22 free fermions in a polyomino of 16 squares

· A B C D E
F G H I J K
L M N O P ·

A to P are unit squares. Spinless fermions fill the lowest 22 levels λₙ of the continuum −∇² in their union, which has hard walls. Bound each level and the total energy. Which level is sin πx sin πy?

Bounds are rounded outwards (lower ones down, upper ones up). Gaps and percentages come from the printed bounds.

With area 16, the Li–Yau bound on the sum is 2π×22²/16 ≥ 190.0. Cutting the region into rectangles, and freeing each side that isn't entirely wall, lowers every level. A rectangle's levels are π² times the sum of (half-waves/length)² along x and y:

piece | size | hard on | levels/π²
ABCDGHIJMNOP | 4×3 | bottom, top | 0 + (1/3)² = 1/9; (1/4)² + (1/3)² = 25/144; (1/2)² + (1/3)² = 13/36; 0 + (2/3)² = 4/9; (1/4)² + (2/3)² = 73/144; (3/4)² + (1/3)² = 97/144; (1/2)² + (2/3)² = 25/36; 0 + 1 = 1; (3/4)² + (2/3)² = 145/144; (1/4)² + 1 = 17/16; 1 + (1/3)² = 10/9; (1/2)² + 1 = 5/4; 1 + (2/3)² = 13/9; (3/4)² + 1 = 25/16; (5/4)² + (1/3)² = 241/144; 0 + (4/3)² = 16/9; (1/4)² + (4/3)² = 265/144; 1 + 1 = 2; too high: (5/4)² + (2/3)² = 289/144
EK | 1×2 | right, bottom, top | (1/2)² + (1/2)² = 1/2; (1/2)² + 1 = 5/4; too high: (1/2)² + (3/2)² = 5/2
FL | 1×2 | left, bottom, top | (1/2)² + (1/2)² = 1/2; (1/2)² + 1 = 5/4; too high: (1/2)² + (3/2)² = 5/2

Hard partitions raise every level:

piece | size | levels/π²
ABCDGHIJMNOP | 4×3 | (1/4)² + (1/3)² = 25/144; (1/2)² + (1/3)² = 13/36; (1/4)² + (2/3)² = 73/144; (3/4)² + (1/3)² = 97/144; (1/2)² + (2/3)² = 25/36; (3/4)² + (2/3)² = 145/144; (1/4)² + 1 = 17/16; 1 + (1/3)² = 10/9; (1/2)² + 1 = 5/4; 1 + (2/3)² = 13/9; (3/4)² + 1 = 25/16; (5/4)² + (1/3)² = 241/144; (1/4)² + (4/3)² = 265/144; 1 + 1 = 2; (5/4)² + (2/3)² = 289/144; (1/2)² + (4/3)² = 73/36; (3/4)² + (4/3)² = 337/144; (3/2)² + (1/3)² = 85/36; too high: (5/4)² + 1 = 41/16
EK, FL | 1×2 | 1 + (1/2)² = 5/4; 1 + 1 = 2; too high: 1 + (3/2)² = 13/4

Crouzeix–Raviart levels μₙ on triangles of diameter at most h give 1/λₙ ≤ 1/μₙ + (0.1893h)² (Liu). This proves λ₂₆ ≥ 25.7, which lets the Lehmann–Goerisch method turn 25 piecewise polynomial Ritz functions into lower bounds. Level by level, there are four lower bounds and two upper ones:

n | ≥ cut | ≥ enclosing 6×3 box | ≥ Liu | ≥ Lehmann | ≤ Ritz | ≤ partitioned
1 | 1.09 | 1.37 | 1.52 | 1.5320 | 1.5321 | 1.72
2 | 1.71 | 2.19 | 2.71 | 2.7266 | 2.7267 | 3.57
3 | 3.56 | 3.56 | 4.24 | 4.2684 | 4.2685 | 5.01
4 | 4.38 | 4.66 | 4.82 | 4.8391 | 4.8392 | 6.65
5 | 4.93 | 5.48 | 6.05 | 6.0890 | 6.0891 | 6.86
6 | 4.93 | 5.48 | 6.51 | 6.5707 | 6.5708 | 9.94
7 | 5.00 | 6.85 | 8.28 | 8.3501 | 8.3502 | 10.49
8 | 6.64 | 7.95 | 9.26 | 9.3819 | 9.3820 | 10.97
9 | 6.85 | 8.77 | 10.17 | 10.2533 | 10.2534 | 12.34
10 | 9.86 | 10.14 | 11.02 | 11.1374 | 11.1375 | 12.34
11 | 9.93 | 10.96 | 11.61 | 11.7260 | 11.7261 | 12.34
12 | 10.48 | 10.96 | 11.89 | 12.0540 | 12.0541 | 14.26
13 | 10.96 | 11.24 | 13.98 | 14.1680 | 14.1681 | 15.43
14 | 12.33 | 12.33 | 14.05 | 14.2447 | 14.2449 | 16.52
15 | 12.33 | 14.25 | 15.17 | 15.3891 | 15.3893 | 18.17
16 | 12.33 | 14.25 | 16.46 | 16.7265 | 16.7267 | 19.74
17 | 14.25 | 14.53 | 17.73 | 17.9813 | 17.9822 | 19.74
18 | 15.42 | 16.72 | 17.94 | 18.2030 | 18.2039 | 19.74
19 | 16.51 | 17.82 | 19.30 | 19.6133 | 19.6148 | 19.81
20 | 17.54 | 17.82 | 19.35 | 19.7391 | 19.7393 | 20.02
21 | 18.16 | 18.64 | 20.19 | 20.5954 | 20.5973 | 23.10
22 | 19.73 | 18.64 | 21.65 | 22.0793 | 22.0823 | 23.31

Below, bracketing sums the cut and partitioned columns, and the finer Liu row and the last row sum theirs. The other rows are separate runs. Rows with a polynomial degree use Lehmann–Goerisch and Ritz, on meshes that are plain or graded towards the re-entrant corners. Liu's totals are compared with the last upper bound.

method | size | total ≥ | total ≤ | gap/upper | time
bracketing | 3 and 3 pieces | 218 | 303 | 28% | –
Liu, h = 0.50 | 366 edges | 219.9 | – | 18% | 70 ms
Liu, h = 0.13 | 6072 edges | 263.9 | – | 1.4% | 1.0 s
degree 2 | 111 functions | no bound, as Ritz value 25 is 28.80 | 289.0 | – | 10 ms
degree 3 | 262 functions | 260.1 | 269.1 | 3.3% | 40 ms
degree 3, graded | 466 functions | 263.2 | 268.8 | 2.1% | 70 ms
degree 5, graded | 1916 functions | 267.668 | 267.679 | 0.0041% | 0.2 s

The function sin πx sin πy vanishes on every grid line, so 2π² = 19.739… is an exact level. Only the enclosure of λ₂₀ contains it, so it is that level, and simple. It has 16 nodal domains, where Courant's theorem allows 20.